From DQ towards DQG, one inequality at a time: isocyanogen (CNCN) with C1–N2 at 2.2 Å, (8e, 8o)

The model geometry is linear, with these bond lengths in Å: C1–N1 1.16; C1–N2 1.31; C2–N2 1.19. From there C1–N2 is set to 2.2 Å, the pieces moving rigidly. H is the Coulomb Hamiltonian of 8 electrons in the 8 natural orbitals of a ¹A₁ CASSCF/cc-pVDZ solution, with 9 inner orbitals (7 a₁, 1 b₁, 1 b₂) kept full. This finite model is defined by its integrals in double precision, and its lower bounds say nothing about the continuum.

Orbitals (C2v labels; main atomic weights):
1 (a₁): σ(C1–N1); N1 2p 64%, C1 2s 30%
2 (b₁), 3 (b₂): π(C1–N1); N1 2p 52%, C1 2p 47%
4 (a₁): σ(C1–N2); N2 2p 38%, C1 2p 26%, C1 2s 16%
5 (a₁): σ*(C1–N2); C1 2s 26%, N2 2p 26%, C1 2p 24%
6 (b₁), 7 (b₂): π*(C1–N1); C1 2p 52%, N1 2p 47%
8 (a₁): σ*(C1–N1); C1 2p 27%, N1 2p 23%, C1 2s 19%, non-valence 12%

The determinant Φ with occupations |22220000⟩ lies at −184.3372 hartree. E is H's lowest singlet eigenvalue, in millihartree (mEh) from there, and −E will be called the correlation energy. Starting from the DQ lower bound, how much does each short violated inequality of type G buy?

Energy bounds are rounded outwards (lower ones down, upper ones up). The gaps and percentages that follow come from the printed numbers.

⟨H⟩ is linear in the one- and two-electron density matrices (the moments), so its minimum under conditions that every state obeys is a lower bound, here certified in interval arithmetic. The minimizing moments are called the optimum. With annihilators a, occupations n = a†a and their total N, ⟨B†B⟩ ≥ 0 for any linear combination B of monomials aa (D), a†a† (Q) or a†a (G). The moments are spin-invariant, and obey the sum rules ⟨X(N − 8)⟩ = ⟨XS_z⟩ = 0 for X = 1 or a†a.

Full CI (492 ¹A₁ functions) gives a state Ψ with the leading weights |22220000⟩ 0.819, |22202000⟩ 0.094, |21120110⟩ 0.016, |20220200⟩ 0.014, |22020020⟩ 0.014, |11221100⟩ 0.0045 and occupations 1.971, 1.929, 1.929, 1.786, 0.225, 0.072, 0.072, 0.017. Ψ proves E ≤ −207.1 and is numerically exact, so a lower bound's gap to that is its own slack. DQ gives E ≥ −1164.2, a gap of 462% of the correlation energy, and DQG gives E ≥ −228.6 (10%, in 0.1 s). Each step below finds a few monomials that expose a violation in the last optimum, imposes the condition on all their combinations (a small block of its matrix), and minimizes again. Progress is given as a share of the way from DQ to DQG. Moments are uncertified, and those of the DQ optimum include the occupations 1.563, 1.569, 1.569, 1.108, 0.954, 0.428, 0.428, 0.382.

Step 1. The optimum violates G on orbitals 1 [σ(C1–N1)], 4 [σ(C1–N2)], 5 [σ*(C1–N2)] and 8 [σ*(C1–N1)]. Take B₁ = a†₅↑a₁↓ and B₂ = a†₄↑a₈↓.
rounded mean of | Ψ | DQ
B₁†B₁ = n₁↓(1−n₅↑) = n₁↓ − n₁↓n₅↑ | 0.876 | 0.260
B₂†B₂ = (1−n₄↑)n₈↓ = n₈↓ − n₄↑n₈↓ | 0.001 | −0.075
B₁†B₂ = a†₁↓a₅↑a†₄↑a₈↓ = a†₁↓a†₄↑a₈↓a₅↑ | 0.002 | 0.306
The last column's −0.075 for B₂ is already impossible, and the cross term makes it worse. For B = B₁ − B₂, ⟨B†B⟩ = 0.260 − 0.075 − 2×0.306 = −0.427, against 0.873 in Ψ. Then E ≥ −1146.2, up by 18.0, and 1.9% of the way.

Step 2. The optimum violates G on orbitals 1 [σ(C1–N1)] and 4 [σ(C1–N2)]. For B = a†₁↑a₄↓, B†B = (1−n₁↑)n₄↓ = n₄↓ − n₁↑n₄↓ has the mean 0.013 in Ψ, but −0.170 in that optimum. Then E ≥ −1141.7, up by 4.5, and 2.4% of the way.

Step 3. The optimum violates G on orbitals 1 [σ(C1–N1)], 4 [σ(C1–N2)], 5 [σ*(C1–N2)] and 8 [σ*(C1–N1)]. Take B₁ = a†₄↑a₁↓ and B₂ = a†₅↑a₈↓.
rounded mean of | Ψ | after step 2
B₁†B₁ = n₁↓(1−n₄↑) = n₁↓ − n₁↓n₄↑ | 0.105 | 0.190
B₂†B₂ = (1−n₅↑)n₈↓ = n₈↓ − n₅↑n₈↓ | 0.007 | −0.030
B₁†B₂ = a†₁↓a₄↑a†₅↑a₈↓ = a†₁↓a†₅↑a₈↓a₄↑ | −0.004 | 0.215
The last column's −0.030 for B₂ is already impossible, and the cross term makes it worse. For B = B₁ − B₂, ⟨B†B⟩ = 0.190 − 0.030 − 2×0.215 = −0.270, against 0.120 in Ψ. Then E ≥ −1125.4, up by 16.3, and 4.1% of the way.

Step 4. The optimum violates G on orbitals 6, 7 [π*(C1–N1)]. For B = a†₆↑a₇↑, B†B = (1−n₆↑)n₇↑ = n₇↑ − n₆↑n₇↑ has the mean 0.032 in Ψ, but −0.091 in that optimum. Then E ≥ −1118.6, up by 6.8, and 4.9% of the way.

Step 5. The optimum violates G on orbitals 2, 3 [π(C1–N1)] and 6, 7 [π*(C1–N1)]. Take B₁ = a†₆↓a₂↓, B₂ = a†₃↑a₇↑ and B₃ = a†₂↑a₆↑.
rounded mean of | Ψ | after step 4
B₁†B₁ = n₂↓(1−n₆↓) = n₂↓ − n₂↓n₆↓ | 0.960 | 0.727
B₂†B₂ = (1−n₃↑)n₇↑ = n₇↑ − n₃↑n₇↑ | 0.032 | 0.140
B₃†B₃ = (1−n₂↑)n₆↑ = n₆↑ − n₂↑n₆↑ | 0.032 | 0.132
B₁†B₂ = a†₂↓a₆↓a†₃↑a₇↑ = a†₂↓a†₃↑a₇↑a₆↓ | −0.080 | −0.373
B₁†B₃ = a†₂↓a₆↓a†₂↑a₆↑ = a†₂↑a†₂↓a₆↓a₆↑ | −0.129 | −0.337
B₂†B₃ = a†₇↑a₃↑a†₂↑a₆↑ = −a†₂↑a†₇↑a₆↑a₃↑ | 0.025 | 0.000
For B = B₁ + B₂ + B₃, the last column gives ⟨B†B⟩ = 0.727 + 0.140 + 0.132 − 2×0.373 − 2×0.337 + 2×0.000 = −0.421, against 0.656 in Ψ. Then E ≥ −1109.2, up by 9.4, and 5.9% of the way.

Step 6. The optimum violates G on orbitals 2 [π(C1–N1)], 4 [σ(C1–N2)], 5 [σ*(C1–N2)] and 6 [π*(C1–N1)]. Take B₁ = a†₄↑a₂↓ and B₂ = a†₅↑a₆↓.
rounded mean of | Ψ | after step 5
B₁†B₁ = n₂↓(1−n₄↑) = n₂↓ − n₂↓n₄↑ | 0.102 | 0.252
B₂†B₂ = (1−n₅↑)n₆↓ = n₆↓ − n₅↑n₆↓ | 0.028 | 0.019
B₁†B₂ = a†₂↓a₄↑a†₅↑a₆↓ = a†₂↓a†₅↑a₆↓a₄↑ | −0.004 | −0.258
In the last column the cross term's size exceeds the Cauchy–Schwarz limit √(0.252×0.019) = 0.069. For B = B₁ + B₂, ⟨B†B⟩ = 0.252 + 0.019 − 2×0.258 = −0.245, against 0.122 in Ψ. Then E ≥ −1098.9, up by 10.3, and 7.0% of the way.

Step 7. The optimum violates G on orbitals 3 [π(C1–N1)], 4 [σ(C1–N2)], 5 [σ*(C1–N2)] and 7 [π*(C1–N1)]. Take B₁ = a†₄↑a₃↓ and B₂ = a†₅↑a₇↓.
rounded mean of | Ψ | after step 6
B₁†B₁ = n₃↓(1−n₄↑) = n₃↓ − n₃↓n₄↑ | 0.102 | 0.217
B₂†B₂ = (1−n₅↑)n₇↓ = n₇↓ − n₅↑n₇↓ | 0.028 | 0.005
B₁†B₂ = a†₃↓a₄↑a†₅↑a₇↓ = a†₃↓a†₅↑a₇↓a₄↑ | −0.004 | −0.163
In the last column the cross term's size exceeds the Cauchy–Schwarz limit √(0.217×0.005) = 0.033. For B = B₁ + B₂, ⟨B†B⟩ = 0.217 + 0.005 − 2×0.163 = −0.104, against 0.122 in Ψ. Then E ≥ −1096.5, up by 2.4, and 7.2% of the way.

Step 8. The optimum violates G on orbitals 2, 3 [π(C1–N1)] and 6, 7 [π*(C1–N1)]. Take B₁ = a†₇↑a₃↑, B₂ = a†₃↓a₇↓ and B₃ = a†₂↑a₆↑.
rounded mean of | Ψ | after step 7
B₁†B₁ = n₃↑(1−n₇↑) = n₃↑ − n₃↑n₇↑ | 0.960 | 0.784
B₂†B₂ = (1−n₃↓)n₇↓ = n₇↓ − n₃↓n₇↓ | 0.032 | 0.215
B₃†B₃ = (1−n₂↑)n₆↑ = n₆↑ − n₂↑n₆↑ | 0.032 | 0.205
B₁†B₂ = a†₃↑a₇↑a†₃↓a₇↓ = a†₃↑a†₃↓a₇↓a₇↑ | −0.129 | −0.383
B₁†B₃ = a†₃↑a₇↑a†₂↑a₆↑ = a†₂↑a†₃↑a₇↑a₆↑ | −0.047 | −0.413
B₂†B₃ = a†₇↓a₃↓a†₂↑a₆↑ = −a†₂↑a†₇↓a₆↑a₃↓ | 0.014 | −0.082
For B = B₁ + B₂ + B₃, the last column gives ⟨B†B⟩ = 0.784 + 0.215 + 0.205 − 2×0.383 − 2×0.413 − 2×0.082 = −0.552, against 0.700 in Ψ. Then E ≥ −1067.7, up by 28.8, and 10% of the way.

Step 9. The optimum violates G on orbitals 1 [σ(C1–N1)], 4 [σ(C1–N2)] and 5 [σ*(C1–N2)]. Take B₁ = a†₁↑a₄↓ and B₂ = a†₁↑a₅↓.
rounded mean of | Ψ | after step 8
B₁†B₁ = (1−n₁↑)n₄↓ = n₄↓ − n₁↑n₄↓ | 0.013 | 0.030
B₂†B₂ = (1−n₁↑)n₅↓ = n₅↓ − n₁↑n₅↓ | 0.003 | 0.002
B₁†B₂ = (1 − n₁↑)a†₄↓a₅↓ | 0.001 | 0.104
In the last column the cross term's size exceeds the Cauchy–Schwarz limit √(0.030×0.002) = 0.008. For B = B₁ − B₂, ⟨B†B⟩ = 0.030 + 0.002 − 2×0.104 = −0.176, against 0.014 in Ψ. Then E ≥ −1066.7, up by 1.0, and 10% of the way.

Step 10. The optimum violates G on orbitals 6, 7 [π*(C1–N1)]. Take B₁ = a†₇↓a₆↓ and B₂ = a†₆↑a₇↑.
rounded mean of | Ψ | after step 9
B₁†B₁ = n₆↓(1−n₇↓) = n₆↓ − n₆↓n₇↓ | 0.032 | 0.000
B₂†B₂ = (1−n₆↑)n₇↑ = n₇↑ − n₆↑n₇↑ | 0.032 | 0.000
B₁†B₂ = a†₆↓a₇↓a†₆↑a₇↑ = a†₆↑a†₆↓a₇↓a₇↑ | 0.004 | 0.056
In the last column B₁ has a mean square of about zero, which by Cauchy–Schwarz leaves no room for such a cross term. For B = B₁ − B₂, ⟨B†B⟩ = 0.000 + 0.000 − 2×0.056 = −0.112, against 0.056 in Ψ. Then E ≥ −1065.0, up by 1.7, and 11% of the way.

Some later steps, taken in the same way:
step | type | the block's lowest eigenvalue | E ≥ | of the way | gap over −E
15 | G | −0.036 | −1054.2 | 12% | 409%
20 | G | −0.032 | −1048.7 | 12% | 406%
30 | G | −0.021 | −1041.7 | 13% | 403%
40 | G | −0.011 | −1035.0 | 14% | 400%

At step 10, withdrawing the block of step 1, 2, 3, 4, 5, 6, 7, 8, 9 or 10 would cost 2.4, under 0.1, 2.6, under 0.1, 22.0, 14.2, 15.7, 29.3, 0.4 or 1.7 mEh. After step 40, the whole matrix still has an eigenvalue of −1.6 in G.